Adsorbed layer on the centred square lattice, with V₁, V₂, V₂′, W, ε_A and ε_B

The infinite centred square lattice consists of the integer points (x, y), of type A where x + y is even and B where it is odd, with metric R² = x² + y². Each site has an occupation n = 0 or 1, and H = Σ V nᵢnⱼ + Σ W nᵢnⱼnₖ, counting each pair once, with couplings labelled by symmetry class. A particle also costs ε_A on type A and ε_B on type B. The particles model adatoms on the top (A) and hollow (B) sites of an fcc(100) face, ignoring any lower symmetry of the substrate. W acts on every image of the right triangle (0,0), (1,0), (0,1) (2 per site).

class | R² | example | pairs per site
1 | 1 | (0,0) to (1,0), A–B | 2
2 | 2 | (0,0) to (1,1), A–A | 1
2′ | 2 | (1,0) to (0,1), B–B | 1

Bound the least energy per site E₀ at each coverage θ from 0 to 1, for (V₁, V₂, V₂′, W, ε_A, ε_B) = (12, 3, −13, 3, 0, 7), (4, 3, 1, −1, 1, 0), (4, 1, 3, −1, 0, 1), (20, 5, 21, 5, 14, 0) and (12, 10, 7, −6, 0, 0).

With spatial averages θ = ⟨n⟩, P = ⟨nᵢnⱼ⟩ and T = ⟨nᵢnⱼnₖ⟩, the energy per site is E = 2V₁P₁ + V₂P₂ + V₂′P₂′ + 2WT + (1/2)ε_A θ_A + (1/2)ε_B θ_B. An inequality that holds in every state of a small cluster can be averaged over all the cluster's symmetry images. That makes it a linear constraint on these moments in any configuration, periodic or not. Below, a, b, c, … are the values on a cluster's sites, in order, and brackets give the classes of their pairs. Coexisting domains of two structures attain the chord between their points (θ, E). Kanamori's method proves a chord to be E₀ by writing E minus the chord as a sum of nonnegative terms. Overall θ = (θ_A + θ_B)/2.

For (12, 3, −13, 3, 0, 7), E = (7/2)θ_B + 24P₁ + 3P₂ − 13P₂′ + 6T. A search of periodic cells suggests these structures, with moments (θ_A, θ_B, P₁, P₂, P₂′, T):
I: the empty lattice; (0, 0, 0, 0, 0, 0); θ = 0, E = 0
II: vacancies on type A and particles on type B; (0, 1, 0, 0, 1, 0); θ = 1/2, E = −19/2
III: vacancies only at (0,0), with periods (2,0), (0,2) (4-site √2×√2 cell); (1/2, 1, 1/2, 0, 1, 1/2); θ = 3/4, E = 11/2
IV: the full lattice; (1, 1, 1, 1, 1, 1); θ = 1, E = 47/2

On the pair a (1,0), b (0,1) [types BB; in class 2′], L₁ = ⟨b(1−a)⟩ = θ_B − P₂′ ≥ 0.
Chord I–II is exact, as E + 19θ = 13L₁ + (19/2)θ_A + 24P₁ + 3P₂ + 6T ≥ 0.
On (0,0), (1,0) [types AB; in class 1], L₂ = ⟨(1−a)(1−b)⟩ = 1 − θ_A − θ_B + P₁ ≥ 0.
On the right triangle a (0,0), b (1,0), c (0,1) [types ABB; ab, ac in class 1; bc in 2′; abc in T], ⟨b(1−a)(1−c) + c(1−a)(1−b)⟩ = 2θ_B − 2P₁ − 2P₂′ + 2T, so L₃ = θ_B − P₁ − P₂′ + T ≥ 0.
Chord II–III is exact, as E − (60θ − 79/2) = 30L₂ + 6L₃ + (5/2)(1 − θ_B) + 3P₂ + 7(1 − P₂′) ≥ 0.
On (0,0), (1,1) [types AA; in class 2], L₄ = ⟨(1−a)(1−b)⟩ = 1 − 2θ_A + P₂ ≥ 0.
Chord III–IV is exact, as E − (72θ − 97/2) = 30L₂ + 6L₃ + 3L₄ + (17/2)(1 − θ_B) + 7(1 − P₂′) ≥ 0.

So at chemical potential μ the ground state has θ = 1/2 for −19 < μ < 60 and θ = 3/4 for 60 < μ < 72. A linear program at fixed θ also bounds E₀, starting from the range that the one-site moments leave each term alone (Fréchet's inequalities). At the θ of II and III these already give E₀ ≥ −19/2 and 11/2, which they attain. The L add nothing there.

For (4, 3, 1, −1, 1, 0), E = (1/2)θ_A + 8P₁ + 3P₂ + P₂′ − 2T. The candidates are:
I: θ = 0, E = 0
V: particles only at (1,0), with periods (2,0), (0,2) (4-site √2×√2 cell); (0, 1/2, 0, 0, 0, 0); θ = 1/4, E = 0
II: θ = 1/2, E = 1
III: θ = 3/4, E = 17/4
IV: θ = 1, E = 21/2

On (0,0), (1,0), (0,1) [types ABB; ab, ac in class 1; abc in T], ⟨ab(1−c) + ac(1−b)⟩ = 2P₁ − 2T, so L₅ = P₁ − T ≥ 0.
Chord I–V is exact, as E = 2L₅ + (1/2)θ_A + 6P₁ + 3P₂ + P₂′ ≥ 0.
On the square a (0,0), b (1,0), c (0,1), d (1,1) [types ABBA; ab, ac, bd, cd in 1; ad in 2; bc in 2′], the integer N = a+b+c+d has ⟨N⟩ = 2θ_A + 2θ_B and ⟨N²⟩ = 2θ_A + 2θ_B + 8P₁ + 2P₂ + 2P₂′, so (N−1)(N−2) ≥ 0 gives L₆ = 1 − 2θ_A − 2θ_B + 4P₁ + P₂ + P₂′ ≥ 0.
Chord V–II is exact, as E − (4θ − 1) = 2L₅ + L₆ + (1/2)θ_A + 2P₁ + 2P₂ ≥ 0.
On the sites of L₁, L₇ = ⟨(1−a)(1−b)⟩ = 1 − 2θ_B + P₂′ ≥ 0.
On (0,0), (1,0), (1,1) [types ABA; ab, bc in 1; ac in 2], (a+b+c−1)(a+b+c−2) ≥ 0 gives L₈ = 1 − 2θ_A − θ_B + 2P₁ + P₂ ≥ 0.
Chord II–III is exact, as E − (13θ − 11/2) = 3L₂ + 2L₅ + L₇ + (3/2)L₈ + (3/2)P₂ ≥ 0.
Chord III–IV is exact, as E − (25θ − 29/2) = 6L₂ + 3L₄ + 2L₅ + L₇ + (9/2)(1 − θ_B) ≥ 0.
So θ = 1/4 for 0 < μ < 4, θ = 1/2 for 4 < μ < 13 and θ = 3/4 for 13 < μ < 25.

For (4, 1, 3, −1, 0, 1), E = (1/2)θ_B + 8P₁ + P₂ + 3P₂′ − 2T. The candidates are:
I: θ = 0, E = 0
VI: particles only at (0,0), with periods (2,0), (0,2) (4-site √2×√2 cell); (1/2, 0, 0, 0, 0, 0); θ = 1/4, E = 0
VII: particles on type A and vacancies on type B; (1, 0, 0, 1, 0, 0); θ = 1/2, E = 1
VIII: vacancies only at (1,0), with periods (2,0), (0,2) (4-site √2×√2 cell); (1, 1/2, 1/2, 1, 0, 0); θ = 3/4, E = 21/4
IV: θ = 1, E = 21/2

Chord I–VI is exact, as E = 2L₅ + (1/2)θ_B + 6P₁ + P₂ + 3P₂′ ≥ 0.
Chord VI–VII is exact, as E − (4θ − 1) = (1/4)L₄ + 2L₅ + (3/4)L₆ + 3P₁ + (9/4)P₂′ ≥ 0.
On the sites of L₃, L₉ = ⟨(1−a)(1−b)(1−c)⟩ = 1 − θ_A − 2θ_B + 2P₁ + P₂′ − T ≥ 0.
Chord VII–VIII is exact, as E − (17θ − 15/2) = 4L₂ + L₄ + 2L₉ + (1/2)(1 − θ_A) + P₂′ ≥ 0.
Chord VIII–IV is exact, as E − (21θ − 21/2) = 4L₂ + L₄ + L₇ + 2L₉ + (5/2)(1 − θ_A) ≥ 0.
So θ = 1/4 for 0 < μ < 4, θ = 1/2 for 4 < μ < 17 and θ = 3/4 for 17 < μ < 21.

For (20, 5, 21, 5, 14, 0), E = 7θ_A + 40P₁ + 5P₂ + 21P₂′ + 10T. The candidates are:
I: θ = 0, E = 0
V: θ = 1/4, E = 0
VII: θ = 1/2, E = 12
VIII: θ = 3/4, E = 32
IV: θ = 1, E = 83

Chord I–V is exact, as E = 7θ_A + 40P₁ + 5P₂ + 21P₂′ + 10T ≥ 0.
Chord V–VII is exact, as E − (48θ − 12) = 5L₆ + 7L₉ + 6P₁ + 9P₂′ + 17T ≥ 0.
Chord VII–VIII is exact, as E − (80θ − 28) = 6L₂ + 5L₄ + 17L₉ + 4P₂′ + 27T ≥ 0.
Chord VIII–IV is exact, as E − (204θ − 121) = 50L₂ + 10L₃ + 5L₄ + 31L₇ + 35(1 − θ_A) ≥ 0.
So θ = 1/4 for 0 < μ < 48, θ = 1/2 for 48 < μ < 80 and θ = 3/4 for 80 < μ < 204.

For (12, 10, 7, −6, 0, 0), E = 24P₁ + 10P₂ + 7P₂′ − 12T. The candidates are:
I: θ = 0, E = 0
V: θ = 1/4, E = 0
IX: particles only where y ≡ 0 mod 2 (4-site √2×√2 cell); (1/2, 1/2, 1/4, 0, 0, 0); θ = 1/2, E = 6
III: θ = 3/4, E = 13
IV: θ = 1, E = 29

Chord I–V is exact, as E = 12L₅ + 12P₁ + 10P₂ + 7P₂′ ≥ 0.
On the square a (0,0), b (1,0), c (0,1), d (1,1) [types ABBA; ab, ac, bd, cd in 1; ad in 2; bc in 2′; abc, bcd in T], L₁₀ = ⟨abd + acd(1−b) + (1−a)(1−b)(1−c)(1−d)⟩ = 1 − 2θ_A − 2θ_B + 4P₁ + P₂ + P₂′ − 2T ≥ 0.
Chord V–IX is exact, as E − (24θ − 6) = 6L₁₀ + 4P₂ + P₂′ ≥ 0.
Chord IX–III is exact, as E − (28θ − 8) = L₄ + L₇ + 6L₁₀ + 3P₂ ≥ 0.
Chord III–IV is exact, as E − (64θ − 35) = 12L₂ + 10L₄ + 12L₅ + 7L₇ + 6(1 − θ_B) ≥ 0.
So θ = 1/4 for 0 < μ < 24, θ = 1/2 for 24 < μ < 28 and θ = 3/4 for 28 < μ < 64.

The searches whose results were kept took 0.5 s.